Nucleation of superconductivity at a surface in a reversing magnetic field

The linearized Ginzburg–Landau operator H = −∂²/∂x² + (−i∂/∂y − A(x))² acts in the continuum half-plane, with ∂ψ/∂x = ½ψ at x = 0. The field B = A′ is −2 for 0 < x < 1, −0.5 for 1 < x < 2.5 and 1 for x > 2.5, and A(0) = 0. Enclose E, the bottom of the spectrum.

Bounds are rounded outwards (lower ones down, upper ones up), and the least values of G and the parabolas' minima are rounded down. Gaps come from the printed numbers.

Here A = −2x, −½x − 1.5 and x − 5.25 in turn. For ψ = e^(iky)f(x), the potential for f is (A − k)², with lowest level E(k).

From above, take f = 9 + 16x − 4x² on 0 < x < 4.5, and 0 elsewhere.
x | ∫f² | ∫f′² | ∫Af² | ∫A²f²
0 to 1 | 3863/15 | 448/3 | −4787/15 | 49036/105
1 to 2.5 | 4329/5 | 24 | −33111/16 | 558297/112
2.5 to 4.5 | 7936/15 | 992/3 | −17152/15 | 269168/105
The best k is ⟨A⟩ ≈ −2.13752, with energy 0.3050 + 4.8507 − 4.5690 + 0.0245 (the last from the boundary), so E ≤ 0.612.

At k = −2.2, for any continuous F, expanding ∫(f′ + Ff)² ≥ 0 bounds E(k) by the least of G = F′ − F² + (A + 2.2)².
x | F | G | least
0 to 0.25 | −0.5 − 1.64x | 2.95 − 10.44x + 1.3104x² | 0.421
0.25 to 0.5 | −0.88 − 0.12x | 3.9456 − 9.0112x + 3.9856x² | 0.436
0.5 to 0.75 | −1.22 + 0.56x | 3.9116 − 7.4336x + 3.6864x² | 0.410
0.75 to 1 | −1.37 + 0.76x | 3.7231 − 6.7176x + 3.4224x² | 0.426
1 to 1.25 | −1.37 + 0.76x | −0.6269 + 1.3824x − 0.3276x² | 0.427
1.25 to 1.5 | −1.17 + 0.6x | −0.2789 + 0.704x − 0.11x² | 0.429
1.5 to 1.75 | −0.99 + 0.48x | −0.0101 + 0.2504x + 0.0196x² | 0.409
1.75 to 2 | −0.85 + 0.4x | 0.1675 − 0.02x + 0.09x² | 0.408
2 to 2.25 | −0.69 + 0.32x | 0.3339 − 0.2584x + 0.1476x² | 0.407
2.25 to 2.5 | −0.51 + 0.24x | 0.4699 − 0.4552x + 0.1924x² | 0.419
2.5 to 2.75 | −0.81 + 0.36x | 9.0064 − 5.5168x + 0.8704x² | 0.417
2.75 to 3 | −1.14 + 0.48x | 8.4829 − 5.0056x + 0.7696x² | 0.392
3 to 3.25 | −1.38 + 0.56x | 7.9581 − 4.5544x + 0.6864x² | 0.406
3.25 to 3.5 | −1.38 + 0.56x | 7.9581 − 4.5544x + 0.6864x² | 0.403
3.5 to 3.75 | −1.38 + 0.56x | 7.9581 − 4.5544x + 0.6864x² | 0.426
3.75 to 4 | −0.93 + 0.44x | 8.8776 − 5.2816x + 0.8064x² | 0.411
above 4 | −3.17 + x | 0.2536 + 0.24x | 1.213
The boundary term has the right sign, as F(0) = −0.5 ≥ −0.5, so E(−2.2) ≥ 0.392, against an uncertified estimate of 0.523.

Outside −5.25 ≤ k ≤ 2.5, |A − k| ≥ 2.5 for 0 ≤ x ≤ 2.5. Any zero of A − k then has 2.5 magnetic lengths of uniform field on each side. Cut out with Neumann ends, that oscillator starts above 0.98|B|, and the potential is higher everywhere else, so E(k) ≥ 0.98. In between, E(k) − k² is a minimum of functions linear in k, so it's concave and lies above its chords. Fine step potentials bound E(k) at each node:
k | E(k) ≥ | parabola below E back to the last node (rounded) | its minimum
−5.25 | 8.723 | – | –
−2.6 | 0.650 | k² + 4.8036k + 6.3793 | 0.650 at −2.6
−2.2 | 0.522 | k² + 4.4800k + 5.5380 | 0.520 at −2.24
−2 | 0.543 | k² + 4.3050k + 5.1530 | 0.519 at −2.15
−1.7 | 0.656 | k² + 4.0767k + 4.6963 | 0.543 at −2
−1 | 0.971 | k² + 3.1500k + 3.1210 | 0.640 at −1.58
−0.2 | 0.999 | k² + 1.2350k + 1.2060 | 0.824 at −0.62
0.7 | 0.999 | k² − 0.5000k + 0.8590 | 0.796 at 0.25
1.6 | 0.999 | k² − 2.3000k + 2.1190 | 0.796 at 1.15
2.5 | 0.999 | k² − 4.1000k + 4.9990 | 0.796 at 2.05
The weakest stretch, −2.2 to −2, gives E ≥ 0.519.

Finite elements at k = −2.182 give E ≤ 0.522426. Adding nodes where the bound is weakest, with each E(k) bounded to five places:
nodes | weakest k | lower | gap/max abs(B) | seconds
2 | −0.88 | −11 | 5.8 | 0.4
4 | −2.21 | −0.5 | 0.51 | 0.7
7 | −2.37 | 0.40 | 0.061 | 1
11 | −2.24 | 0.5210 | 7.1e-4 | 2
13 | −2.18 | 0.522351 | 3.8e-5 | 2
With 13 nodes, the parabolas stay above the unrounded upper bound outside [−2.2, −2.15], so any minimizing k lies there.

At k = −2.182, ⟨x⟩ ≈ 2.25, ⟨(A − k)²⟩ ≈ 0.240 and E″ ≈ 1.4, and the regions hold 0.0895, 0.5128 and 0.3977 of the state (uncertified). The band dips at least 0.477 below the bulk Landau level 1.